Choosing operators to bound an observable: one C–H σ bond and two C–N π bonds of [NC···H···CH₂CH₃]⁺ with H1 1.18 Å from C2 and 1.49 Å from C4

The reacting complex [NC···H···CH₂CH₃]⁺, with H1 1.18 Å from C2 and 1.49 Å from C4, in a straight line. Its heavy atoms lie in the xy plane. Bond lengths in Å: C2–N 1.14. We keep 6 electrons in 6 localized RHF/cc-pVDZ orbitals, and freeze the other 24. Filled in the mean field: 1 = σ(H1–C2), 2 = π(C2–N), 3 = πz(C2–N). Empty: 4 = π*(C2–N), 5 = πz*(C2–N), 6 = σ*(H1–C2).

Let a_p and b_p remove an up and a down electron from orbital p, and E_pq = a_p†a_q + b_p†b_q. Then H = Σ h_pq E_pq + ½ Σ (pq|rs) (E_pq E_rs − δ_qr E_ps) is defined by these rounded integrals, with h_pq = h_qp and (pq|rs) = (qp|rs) = (rs|pq). Any others are set to zero. That can drop small repulsion integrals, apart from their mean field, which we add to h. With that and the rounding, this H is only a model of the active space. Energies are in millihartree.
h11 = −3044, h22 = −2872, h33 = −2872, h44 = −2525, h55 = −2525, h66 = −2284, h12 = 1, h16 = 281, h24 = −108, h35 = −108
(11|11) = 646, (11|22) = 353, (11|33) = 353, (11|44) = 381, (11|55) = 381, (11|66) = 653, (22|22) = 535, (22|33) = 491, (22|44) = 534, (22|55) = 495, (22|66) = 385, (33|33) = 535, (33|44) = 495, (33|55) = 534, (33|66) = 385, (44|44) = 563, (44|55) = 519, (44|66) = 414, (55|55) = 563, (55|66) = 414, (66|66) = 705
(12|12) = 16, (13|13) = 16, (14|14) = 28, (15|15) = 28, (16|16) = 163, (23|23) = 22, (24|24) = 156, (25|25) = 15, (26|26) = 14, (34|34) = 15, (35|35) = 156, (36|36) = 14, (45|45) = 22, (46|46) = 25, (56|56) = 25
(11|16) = 18, (11|24) = 106, (11|35) = 106, (22|16) = −81, (22|24) = −30, (22|35) = −27, (33|16) = −81, (33|24) = −27, (33|35) = −30, (44|16) = −90, (44|24) = −36, (44|35) = −32, (55|16) = −90, (55|24) = −32, (55|35) = −36, (66|16) = 12, (66|24) = 114, (66|35) = 114
(12|14) = 21, (12|26) = −13, (12|46) = −18, (13|15) = 21, (13|36) = −13, (13|56) = −18, (14|26) = −17, (14|46) = −24, (15|36) = −17, (15|56) = −24, (16|24) = −34, (16|35) = −34, (23|45) = 19, (24|35) = 125, (25|34) = 15, (25|45) = −2, (26|46) = 18, (34|45) = −2, (36|56) = 18

E₀ is the lowest energy of this finite-basis H for 6 electrons with total spin 0. ⟨H⟩ is linear in the moments γ_pq = ⟨E_pq⟩ and Γ(pq|rs) = ⟨E_pq E_rs⟩ − δ_qr γ_ps, the spin-free one- and two-electron reduced density matrices (RDMs). As H is real, we can take the state to be real, with γ_pq = γ_qp and Γ(pq|rs) = Γ(rs|pq) = Γ(qp|sr). Minimizing ⟨H⟩ over all values of the moments that meet a chosen set of necessary conditions is a semidefinite program, and gives a lower bound (the variational 2-RDM method, or bootstrap).

Our operators are the excitations E_pq, the triplet excitations M_pq = √6 b_p†a_q, the singlet pairs S_pq = b_q a_p + b_p a_q, the triplet pairs T_pq = √6 a_q a_p, the hole pairs S† and T†, and c_p = √2 a_p and c†. The square roots only clear fractions. Averaging a state over all directions of its spin leaves γ and Γ unchanged, so we always do so, for trial states too. Then γ and Γ determine the averages of our operators' products. Normal ordering gives
⟨E_pq†E_rs⟩ = δ_pr γ_qs + Γ(qp|rs)
⟨M_pq†M_rs⟩ = 3δ_pr γ_qs − Γ(qp|rs) − 2Γ(qs|rp)
⟨T_pq†T_rs⟩ = Γ(pr|qs) − Γ(ps|qr)
For holes, add 2δ_pq w_rs + 2δ_rs w_pq − δ_ps w_rq − δ_rq w_ps to each Γ(pq|rs), where w = δ − γ.

The N-representability conditions that we impose are:
- Sum rules, two for the number of electrons and one for the total spin: Σ γ_pp = 6, Σ_r Γ(pq|rr) = 5γ_pq and Σ_r Γ(pr|rq) = −γ_pq.
- Box bounds: 0 ≤ γ_pp ≤ 2, 0 ≤ Γ(pp|qq) ≤ 4, and any other γ is within ±1 and Γ within ±2.
- ⟨A†A⟩ ≥ 0 for each single operator A above.
- The square O†O has ⟨O†O⟩ ≥ 0 for every real combination O of the operators in a chosen basis, so that their moment matrix ⟨A†B⟩ is positive semidefinite. It has a block for each type of operator, and the constant 1 counts as type E. Complete blocks give the P (S, T), Q (S†, T†) and G (E, M) conditions.

This H is small enough to diagonalize, so we do that first. To make a trial state, we take the main kets of the exact lowest state, and optimize and round their amplitudes. This trial state, which we don't normalize, gives an upper bound. In its kets, pq creates the singlet pair a_p†b_q† + a_q†b_p†, and pp creates a_p†b_p†.
ψ = 100|11 22 33⟩ − 14|11 22 55⟩ − 14|11 33 44⟩ − 9|22 33 66⟩ − 6|11 24 35⟩ + 4|11 44 55⟩ + 3|11 23 45⟩ − 2|11 22 44⟩ − 2|11 33 55⟩ − 2|12 33 46⟩ − 2|13 22 56⟩ − |22 33 44⟩ − |22 33 55⟩ + |22 55 66⟩ + |24 35 66⟩ + |33 44 66⟩
Its energy is U ≈ −11278.651, and its correlation energy, counted from its first ket, is 99. The orbitals hold 1.98, 1.93, 1.93, 0.07, 0.07 and 0.02 electrons. By the gap we mean U minus the lower bound, and by a gain or loss a rise or fall of the lower bound. We also solve with complete blocks beforehand, and use that bound and E₀ to judge our progress and decide when to stop.

We want to bound X = 0.5Γ(66|66) in the lowest state with this number and spin. It is the probability that orbital 6 holds two electrons, and is 0.008 in ψ. That lowest state has ⟨H⟩ ≤ U, so we add that to the conditions, and find the least and the greatest X that they allow. We start from 87 operators, add 4 by a greedy search for the energy's bound, and drop 13 that add little to it. That gives this basis:
Complete blocks: S
Block E: E24, E35, E42, E53
Block M: all but M11, M64 and M65
Block T: all but T14, T15, T16, T24 and T35
Block T†: all but T16†, T26†, T36†, T46† and T56†

We first find the interval that complete blocks allow, so that we can stop if ours gets nearly as narrow. At each step we look for single operators or groups of up to three that would rule out the solution at either end, and shortlist them by cheap estimates that use ψ. We try each candidate by solving for both ends again, and keep the one that narrows the interval most per operator. Those that we show or work through are picked afterwards: the winner, the best for each end and for the energy, and a sample that favours the better ones. We give each with the lowest eigenvalue that its block would have at each end's solution, and with what it would gain for the energy's own lower bound. The ends are rounded outwards, and their rises and falls follow from the rounded ends. Choices are made before rounding, and ties or very near ties are broken arbitrarily. Gains, losses and computed bounds follow from the rounded gaps, so a very small gain or loss shows as zero. Moments, matrix entries, weights and other diagnostics are each rounded from unrounded values, so they can disagree in the last digits, or show as zero when small. Numbers are computed in floating point unless they are called proved. Proved bounds are also rounded outwards, and the proof rounds U up. By the minimizer we mean the optimal moments, taken near their analytic centre if they aren't unique.

Step 1. Now 0.000 ≤ X ≤ 0.270, and the gap is 117.3. We try 23 candidates, and show 6.
The solution with the greatest X has Γ(35|66) = −0.38 (0.00 in ψ; coefficient 228 in ⟨H⟩, counting every term with this moment) and Γ(35|35) = −0.54 (−0.27 in ψ; coefficient 156 in ⟨H⟩). For A = E35, B = E66, C = E53 and D = E42,
⟨A†A⟩ = γ55 + Γ(35|53) = 0.34
⟨A†B⟩ = Γ(35|66) = −0.38, ⟨B†B⟩ = γ66 + Γ(66|66) = 1.09
⟨A†C⟩ = Γ(35|35) = −0.54, ⟨B†C⟩ = Γ(35|66) = −0.38, ⟨C†C⟩ = γ33 + Γ(35|53) = 1.62
⟨A†D⟩ = Γ(24|35) = −0.35, ⟨B†D⟩ = Γ(24|66) = −0.38, ⟨C†D⟩ = Γ(24|53) = 0.12, ⟨D†D⟩ = γ22 + Γ(24|42) = 1.62
So O = A + 0.5B + 0.4C + 0.3D has ⟨O†O⟩ = −0.24, against 0.21 in ψ.
add | eigenvalue at the least X | at the greatest | rise of the least X | fall of the greatest | gain for the energy
1 | 0.0041 | −0.011 | 0.000 | 0.001 | 0.0
E11, E22, E66 | −0.77 | −0.85 | 0.000 | 0.116 | 42.6
E16, E61, E66 | −0.54 | −1.3 | 0.000 | 0.107 | 60.7
E44 | −0.070 | −0.062 | 0.000 | 0.006 | 6.4
E66 | −0.31 | −0.36 | 0.000 | 0.053 | 26.4
M65 | −0.015 | −0.12 | 0.000 | 0.000 | 0.5
We keep E66, which counts the electrons in σ*(H1–C2).

Step 2. Now 0.000 ≤ X ≤ 0.217, and the gap is 90.9. We try 24 candidates, and show 7.
The solution with the greatest X has Γ(16|24) = 0.79 (0.04 in ψ; coefficient −68 in ⟨H⟩), Γ(16|42) = 0.22 (−0.01 in ψ; coefficient −68 in ⟨H⟩), γ22 = 1.70, γ44 = 0.26, γ66 = 0.45, Γ(16|61) = −0.06, Γ(24|24) = −0.50 and Γ(24|42) = 0.02. For O = E16 − 0.9 E24 − 0.6 E42,
⟨O†O⟩ = [γ66 + Γ(16|61)] + 0.81[γ44 + Γ(24|42)] + 0.36[γ22 + Γ(24|42)] − 1.8Γ(16|42) − 1.2Γ(16|24) + 1.08Γ(24|24) = 0.39 + 0.23 + 0.62 − 0.40 − 0.95 − 0.54 = −0.65, against 0.47 in ψ.
add | at the least | at the greatest | rise | fall | energy
1 | −0.019 | −0.032 | 0.000 | 0.004 | 0.3
E11, E22, E44 | −0.57 | −0.71 | 0.000 | 0.090 | 28.5
E16 | −0.33 | −0.66 | 0.000 | 0.040 | 21.7
E44 | −0.15 | −0.15 | 0.000 | 0.019 | 5.2
E61 | −0.30 | −0.59 | 0.000 | 0.052 | 33.4
T14 | 0.020 | −0.31 | 0.000 | 0.001 | 0.2
T46† | −0.024 | −0.19 | 0.000 | 0.003 | 1.7
We keep E61, which moves an electron from σ(H1–C2) to σ*(H1–C2).

Step 3. Now 0.000 ≤ X ≤ 0.165, and the gap is 57.5. We try 20 candidates, and show 7.
The solution with the greatest X has Γ(11|22) = 3.18 (3.83 in ψ) and Γ(12|21) = −1.46 (−1.91 in ψ; coefficient 16 in ⟨H⟩). For A = T12†, B = T14† and C = T26†,
⟨A†A⟩ = 6 − 3γ11 − 3γ22 + Γ(11|22) − Γ(12|21) = 0.371
⟨A†B⟩ = −3γ24 + Γ(11|24) − Γ(12|41) = −0.490, ⟨B†B⟩ = 6 − 3γ11 − 3γ44 + Γ(11|44) − Γ(14|41) = 0.649
⟨A†C⟩ = 3γ16 + Γ(12|26) − Γ(16|22) = 0.022, ⟨B†C⟩ = Γ(12|46) − Γ(16|42) = 0.14, ⟨C†C⟩ = 6 − 3γ22 − 3γ66 + Γ(22|66) − Γ(26|62) = 0.44
So O = A + 0.8B − 0.3C has ⟨O†O⟩ = −0.038, against 0.036 in ψ.
add | at the least | at the greatest | rise | fall | energy
1 | −0.0060 | −0.025 | 0.000 | 0.003 | 0.2
E11 | −0.014 | −0.039 | 0.000 | 0.004 | 0.2
E11, E22, E33 | −0.38 | −0.66 | 0.000 | 0.079 | 17.2
E11, E33 | −0.31 | −0.56 | 0.000 | 0.056 | 13.3
E11, E33, E55 | −0.40 | −0.65 | 0.000 | 0.083 | 25.8
E44 | −0.083 | −0.13 | 0.000 | 0.014 | 4.2
T26† | −0.075 | −0.023 | 0.000 | 0.000 | 0.2
We keep E11 and E33.

Step 4. Now 0.0000 ≤ X ≤ 0.1082, and the gap is 44.2. We try 22 candidates, and show 8.
The solution with the greatest X has Γ(16|33) = 0.22 (0.00 in ψ; coefficient −162 in ⟨H⟩) and Γ(16|16) = −0.51 (−0.18 in ψ; coefficient 163 in ⟨H⟩). For A = E16, B = E11, C = E33 and D = E61,
⟨A†A⟩ = γ66 + Γ(16|61) = 0.18
⟨A†B⟩ = γ16 + Γ(11|16) = −0.05, ⟨B†B⟩ = γ11 + Γ(11|11) = 3.45
⟨A†C⟩ = Γ(16|33) = 0.22, ⟨B†C⟩ = Γ(11|33) = 3.42, ⟨C†C⟩ = γ33 + Γ(33|33) = 3.51
⟨A†D⟩ = Γ(16|16) = −0.51, ⟨B†D⟩ = Γ(11|16) = −0.07, ⟨C†D⟩ = Γ(16|33) = 0.22, ⟨D†D⟩ = γ11 + Γ(16|61) = 1.78
So O = A + 0.7B − 0.7C + 0.4D has ⟨O†O⟩ = −0.42, against 0.26 in ψ.
add | at the least | at the greatest | rise | fall | energy
1 | −0.063 | −0.10 | 0.0000 | 0.0526 | 19.8
E14 | 0.0005 | −0.000049 | 0.0000 | 0.0000 | 0.0
E16 | −0.067 | −0.29 | 0.0000 | 0.0111 | 3.3
E55 | −0.12 | −0.14 | 0.0000 | 0.0265 | 12.5
M65 | −0.018 | −0.059 | 0.0000 | 0.0010 | 0.4
S11†, S22†, S44† | −0.12 | −0.18 | 0.0000 | 0.0031 | 1.7
S11†, S33†, S66† | −0.0016 | −0.31 | 0.0000 | 0.0254 | 6.4
T24 | 0.0053 | −0.000019 | 0.0000 | 0.0000 | 0.0
We keep the constant.

Step 5. Now 0.0000 ≤ X ≤ 0.0556, and the gap is 24.37. We try 22 candidates, and show 7.
The solution with the greatest X has Γ(16|53) = 0.107 (−0.01 in ψ; coefficient −68 in ⟨H⟩), Γ(16|16) = −0.37 (−0.18 in ψ; coefficient 163 in ⟨H⟩), Γ(16|61) = −0.04 (0.00 in ψ; coefficient 163 in ⟨H⟩), γ11 = 1.90, γ55 = 0.10, γ66 = 0.11, Γ(16|35) = 0.10 and Γ(35|53) = 0.02. For O = E16 − 0.6 E35 + 0.2 E61,
⟨O†O⟩ = [γ66 + Γ(16|61)] + 0.36[γ55 + Γ(35|53)] + 0.04[γ11 + Γ(16|61)] − 1.2Γ(16|53) + 0.4Γ(16|16) − 0.24Γ(16|35) = 0.070 + 0.043 + 0.074 − 0.128 − 0.148 − 0.024 = −0.113, against 0.063 in ψ.
add | at the least | at the greatest | rise | fall | energy
E16 | −0.078 | −0.21 | 0.0000 | 0.0088 | 3.85
E22 | −0.0024 | −0.017 | 0.0000 | 0.0012 | 0.53
E23, E45, E54 | −0.021 | −0.054 | 0.0000 | 0.0025 | 1.25
E32, E45, E54 | −0.021 | −0.051 | 0.0000 | 0.0023 | 1.22
E44 | −0.00052 | −0.0011 | 0.0000 | 0.0004 | 0.34
S11†, S33†, S66† | 0.0057 | −0.13 | 0.0000 | 0.0050 | 0.23
S11†, S66† | 0.0065 | −0.091 | 0.0000 | 0.0043 | 0.22
We keep E16, which moves an electron from σ*(H1–C2) to σ(H1–C2).

Step 6. Now 0.0000 ≤ X ≤ 0.0468, and the gap is 20.52. We try 23 candidates, and show 7.
The solution with the greatest X has Γ(22|44) = 0.016 (0.027 in ψ). For A = T24 and B = T26,
⟨A†A⟩ = Γ(22|44) − Γ(24|42) = 0
⟨A†B⟩ = Γ(22|46) − Γ(24|62) = 0.0029, ⟨B†B⟩ = Γ(22|66) − Γ(26|62) = 0.16
So O = A − 0.02B has ⟨O†O⟩ = −0.000052, against 0.010 in ψ.
add | at the least | at the greatest | rise | fall | energy
E22 | −0.0042 | −0.038 | 0.0000 | 0.0017 | 0.50
E23, E45, E54 | −0.018 | −0.035 | 0.0000 | 0.0016 | 1.04
E44 | −0.0013 | −0.0034 | 0.0000 | 0.0010 | 0.37
T14 | −0.0061 | 0 | 0.0000 | 0.0000 | 0.00
T24 | 0.0002 | −0.000060 | 0.0000 | 0.0000 | 0.00
T16† | −0.0084 | −0.20 | 0.0000 | 0.0010 | 0.21
T26† | −0.014 | −0.019 | 0.0000 | 0.0001 | 0.12
We keep E22, which counts the electrons in π(C2–N).

Step 7. Now 0.0000 ≤ X ≤ 0.0451, and the gap is 20.02. We try 27 candidates, and show 11.
The solution with the greatest X has γ44 = 0.0910 (0.066 in ψ), Γ(22|22) = 1.850 (1.91 in ψ), γ22 = 1.9042, Γ(22|44) = 0.017 and Γ(44|44) = 0.074. For O = E22 + E44 − 2,
⟨O†O⟩ = [γ22 + Γ(22|22)] + [γ44 + Γ(44|44)] + 4 + 2Γ(22|44) − 4γ22 − 4γ44 = 3.754 + 0.165 + 4.000 + 0.034 − 7.617 − 0.364 = −0.028, against 0.0033 in ψ.
add | at the least | at the greatest | rise | fall | energy
E23, E45, E54 | −0.021 | −0.021 | 0.0000 | 0.0008 | 0.98
E26 | −0.00011 | −0.00031 | 0.0000 | 0.0000 | 0.00
E44 | −0.0044 | −0.013 | 0.0000 | 0.0004 | 0.31
E55 | −0.0044 | −0.013 | 0.0000 | 0.0004 | 0.31
E62 | 0 | −0.000014 | 0.0000 | 0.0000 | 0.00
E64 | −0.000022 | −0.00016 | 0.0000 | 0.0000 | 0.00
S11†, S22†, S44† | −0.049 | −0.064 | 0.0000 | 0.0002 | 0.47
T15 | −0.0037 | −0.000001 | 0.0000 | 0.0000 | 0.00
T16† | −0.010 | −0.086 | 0.0000 | 0.0003 | 0.37
T36† | −0.013 | 0 | 0.0000 | 0.0000 | 0.04
T46† | −0.00018 | −0.000003 | 0.0000 | 0.0000 | 0.00
We keep E44, which counts the electrons in π*(C2–N).

Step 8. Now 0.0000 ≤ X ≤ 0.0447, and the gap is 19.71. We try 23 candidates, and show 7.
The solution with the greatest X has Γ(23|54) = −0.108 (−0.06 in ψ; coefficient 38 in ⟨H⟩), γ22 = 1.907, γ44 = 0.088, Γ(23|32) = −1.807 and Γ(45|54) = −0.007. For O = E54 + 0.9 E32,
⟨O†O⟩ = [γ44 + Γ(45|54)] + 0.81[γ22 + Γ(23|32)] + 1.8Γ(23|54) = 0.081 + 0.081 − 0.194 = −0.032, against 0.0035 in ψ.
add | at the least | at the greatest | rise | fall | energy
E23, E32, E45 | −0.027 | −0.031 | 0.0000 | 0.0014 | 1.32
E32, E54 | −0.019 | −0.018 | 0.0000 | 0.0010 | 1.13
E23, E45 | −0.019 | −0.018 | 0.0000 | 0.0010 | 1.13
T15 | −0.0051 | −0.00038 | 0.0000 | 0.0000 | 0.03
T35 | 0.0019 | −0.0014 | 0.0000 | 0.0000 | 0.00
T26† | −0.012 | −0.010 | 0.0000 | 0.0000 | 0.11
T56† | −0.00022 | 0 | 0.0000 | 0.0000 | 0.00
We keep E32 and E54.

Step 9. Now 0.0000 ≤ X ≤ 0.0437, and the gap is 18.58. We try 27 candidates, and show 10.
The solution with the least X has Γ(25|43) = −0.019 (−0.002 in ψ; coefficient 30 in ⟨H⟩), Γ(34|43) = −0.080 (−0.060 in ψ; coefficient 15 in ⟨H⟩), Γ(25|52) = −0.075 (−0.060 in ψ; coefficient 15 in ⟨H⟩), γ44 = 0.080 and γ55 = 0.075. For O = E25 + E34,
⟨O†O⟩ = [γ55 + Γ(25|52)] + [γ44 + Γ(34|43)] + 2Γ(25|43) = 0.000 + 0.000 − 0.038 = −0.038, against 0.0067 in ψ.
add | at the least | at the greatest | rise | fall | energy
E12, E64 | −0.0077 | −0.035 | 0.0000 | 0.0006 | 0.38
E21 | −0.000004 | −0.00010 | 0.0000 | 0.0000 | 0.00
E23 | −0.0031 | −0.011 | 0.0000 | 0.0004 | 0.19
E25, E34 | −0.019 | −0.018 | 0.0000 | 0.0006 | 0.99
E26 | −0.00015 | −0.000038 | 0.0000 | 0.0000 | 0.00
E31 | −0.000001 | −0.000069 | 0.0000 | 0.0000 | 0.00
E64 | −0.000006 | −0.00026 | 0.0000 | 0.0000 | 0.00
S11†, S22†, S44† | −0.046 | −0.042 | 0.0000 | 0.0003 | 0.51
T14 | −0.0017 | 0.0052 | 0.0000 | 0.0000 | 0.01
T26† | −0.011 | −0.00081 | 0.0000 | 0.0000 | 0.06
We keep E23, which moves an electron from πz(C2–N) to π(C2–N).

Step 10. Now 0.0000 ≤ X ≤ 0.0433, and the gap is 18.39. We try 25 candidates, and show 10.
The solution with the greatest X has Γ(46|46) = 0.065 (0.00 in ψ; coefficient 25 in ⟨H⟩), Γ(44|66) = 0.073 (0.00 in ψ), γ44 = 0.087, γ66 = 0.087 and Γ(46|64) = −0.036. For O = M46 + M64,
⟨O†O⟩ = [3γ66 − 2Γ(44|66) − Γ(46|64)] + [3γ44 − 2Γ(44|66) − Γ(46|64)] − 6Γ(46|46) = 0.151 + 0.151 − 0.390 = −0.088, against 0.23 in ψ.
add | at the least | at the greatest | rise | fall | energy
E12, E64 | −0.0078 | −0.039 | 0.0000 | 0.0007 | 0.42
E13, E65 | −0.0079 | −0.026 | 0.0000 | 0.0004 | 0.38
E15 | −0.00010 | −0.0011 | 0.0000 | 0.0001 | 0.00
E25, E34 | −0.023 | −0.039 | 0.0001 | 0.0012 | 1.20
E34 | −0.0012 | −0.0079 | 0.0000 | 0.0002 | 0.02
E45 | −0.010 | −0.019 | 0.0000 | 0.0006 | 0.29
M64 | −0.00066 | −0.054 | 0.0000 | 0.0003 | 0.31
S11†, S22†, S44† | −0.047 | −0.046 | 0.0000 | 0.0004 | 0.66
T14 | −0.0015 | 0 | 0.0000 | 0.0000 | 0.02
T16† | −0.0065 | −0.062 | 0.0000 | 0.0003 | 0.16
We keep E25 and E34.

Step 11. Now 0.0001 ≤ X ≤ 0.0421, and the gap is 17.19. We try 27 candidates, and show 9.
The solution with the greatest X has Γ(12|46) = 0.084 (0.02 in ψ; coefficient −36 in ⟨H⟩), Γ(46|46) = 0.061 (0.00 in ψ; coefficient 25 in ⟨H⟩), Γ(46|64) = −0.034 (0.001 in ψ; coefficient 25 in ⟨H⟩), γ22 = 1.91, γ44 = 0.086, γ66 = 0.08, Γ(12|21) = −1.87 and Γ(12|64) = 0.02. For O = E64 − 0.8 E12 − 0.5 E46,
⟨O†O⟩ = [γ44 + Γ(46|64)] + 0.64[γ22 + Γ(12|21)] + 0.25[γ66 + Γ(46|64)] − 1.6Γ(12|46) − Γ(46|46) + 0.8Γ(12|64) = 0.052 + 0.026 + 0.012 − 0.134 − 0.061 + 0.016 = −0.089, against 0.049 in ψ.
add | at the least | at the greatest | rise | fall | energy
E12, E46, E64 | −0.011 | −0.049 | 0.0000 | 0.0010 | 0.58
E12, E64 | −0.0091 | −0.040 | 0.0000 | 0.0007 | 0.57
E21, E46, E64 | −0.0045 | −0.043 | 0.0000 | 0.0008 | 0.98
E36 | −0.000087 | −0.0066 | 0.0000 | 0.0000 | 0.00
E45 | −0.0076 | −0.0056 | 0.0000 | 0.0002 | 0.39
E65 | −0.000041 | −0.0043 | 0.0000 | 0.0000 | 0.00
T16† | −0.013 | −0.042 | 0.0000 | 0.0001 | 0.26
T36† | −0.012 | −0.035 | 0.0000 | 0.0000 | 0.14
T56† | −0.00020 | −0.000002 | 0.0000 | 0.0000 | 0.00
We keep E12, E46 and E64.

Step 12. Now 0.0001 ≤ X ≤ 0.0411, and the gap is 16.61. We try 26 candidates, and show 5.
The solution with the greatest X has Γ(46|46) = 0.06 (0.00 in ψ; coefficient 25 in ⟨H⟩) and Γ(44|66) = 0.04 (0.00 in ψ). For A = M64, B = M46, C = M14 and D = M21,
⟨A†A⟩ = 3γ44 − 2Γ(44|66) − Γ(46|64) = 0.194
⟨A†B⟩ = −3Γ(46|46) = −0.1790, ⟨B†B⟩ = 3γ66 − 2Γ(44|66) − Γ(46|64) = 0.188
⟨A†C⟩ = −Γ(14|46) − 2Γ(16|44) = −0.021, ⟨B†C⟩ = −3Γ(14|64) = −0.011, ⟨C†C⟩ = 3γ44 − 2Γ(11|44) − Γ(14|41) = 0.088
⟨A†D⟩ = −Γ(12|64) − 2Γ(14|62) = 0.048, ⟨B†D⟩ = −Γ(12|46) − 2Γ(16|42) = 0.005, ⟨C†D⟩ = −3Γ(12|14) = 0.042, ⟨D†D⟩ = 3γ11 − 2Γ(11|22) − Γ(12|21) = 0.152
So O = A + 0.9B + 0.5C − 0.5D has ⟨O†O⟩ = −0.020, against 0.27 in ψ.
add | at the least | at the greatest | rise | fall | energy
E31 | 0 | −0.00027 | 0.0000 | 0.0000 | 0.00
E31, E56, E65 | −0.0068 | −0.040 | 0.0000 | 0.0010 | 1.31
M64 | −0.00082 | −0.021 | 0.0000 | 0.0001 | 0.06
T14 | −0.0031 | 0.0044 | 0.0000 | 0.0000 | 0.00
T16† | −0.0085 | −0.10 | 0.0000 | 0.0006 | 0.64
We keep T16†, which puts a triplet pair into σ(H1–C2) and σ*(H1–C2).

Step 13. Now 0.0001 ≤ X ≤ 0.0405, and the gap is 15.97. We try 24 candidates, and show 7.
The solution with the greatest X has Γ(13|56) = 0.073 (0.02 in ψ; coefficient −36 in ⟨H⟩), Γ(56|56) = 0.062 (0.00 in ψ; coefficient 25 in ⟨H⟩), Γ(56|65) = −0.036 (0.00 in ψ; coefficient 25 in ⟨H⟩), γ33 = 1.91, γ55 = 0.080, γ66 = 0.08, Γ(13|31) = −1.86 and Γ(13|65) = 0.008. For O = E65 − 0.7 E13 − 0.6 E56,
⟨O†O⟩ = [γ55 + Γ(56|65)] + 0.49[γ33 + Γ(13|31)] + 0.36[γ66 + Γ(56|65)] − 1.4Γ(13|56) − 1.2Γ(56|56) + 0.84Γ(13|65) = 0.044 + 0.025 + 0.016 − 0.102 − 0.074 + 0.007 = −0.084, against 0.052 in ψ.
add | at the least | at the greatest | rise | fall | energy
E13, E56, E65 | −0.012 | −0.047 | 0.0001 | 0.0016 | 1.21
E31, E56, E65 | −0.0059 | −0.042 | 0.0000 | 0.0013 | 1.24
E43 | −0.0028 | −0.0071 | 0.0000 | 0.0004 | 0.16
E45 | −0.0094 | −0.0020 | 0.0000 | 0.0001 | 0.16
M65 | −0.00028 | −0.048 | 0.0000 | 0.0002 | 0.14
S22†, S33†, S44† | −0.047 | −0.022 | 0.0001 | 0.0003 | 0.49
T26† | −0.0033 | −0.00035 | 0.0000 | 0.0000 | 0.00
We keep E13, E56 and E65.

We have added 20 operators. We stop here to keep the program small. A greedy search for the energy's bound, in which we allow larger groups, would have added the constant, E11, E16, E22, E23, E25, E33, E34, E44, E45, E55, E61, E66, S11†, S22†, S33†, S35†, S44†, S55† and S66† instead.
basis | least X | greatest X | energy's gap
chosen for X | 0.000 | 0.039 | 14.76
chosen for the energy | 0.000 | 0.035 | 12.11
complete | 0.001 | 0.028 | 7.76

For a proof, we bound H + fX from below with our basis, where 1/|f| is about the multiplier of the energy condition at each end. The certificates, rounded to rational numbers and verified in exact arithmetic, prove that in every state with this number and spin:
⟨H⟩ + 10000X ≥ −11276.7, so ⟨H⟩ ≤ −11278.6 gives X ≥ 0.000.
⟨H⟩ − 860X ≥ −11312.1, so ⟨H⟩ ≤ −11278.6 gives X ≤ 0.039.
So we have proved 0.000 ≤ X ≤ 0.039 in the lowest state of this H with this number and spin. The exact state from our earlier diagonalization has X ≈ 0.008.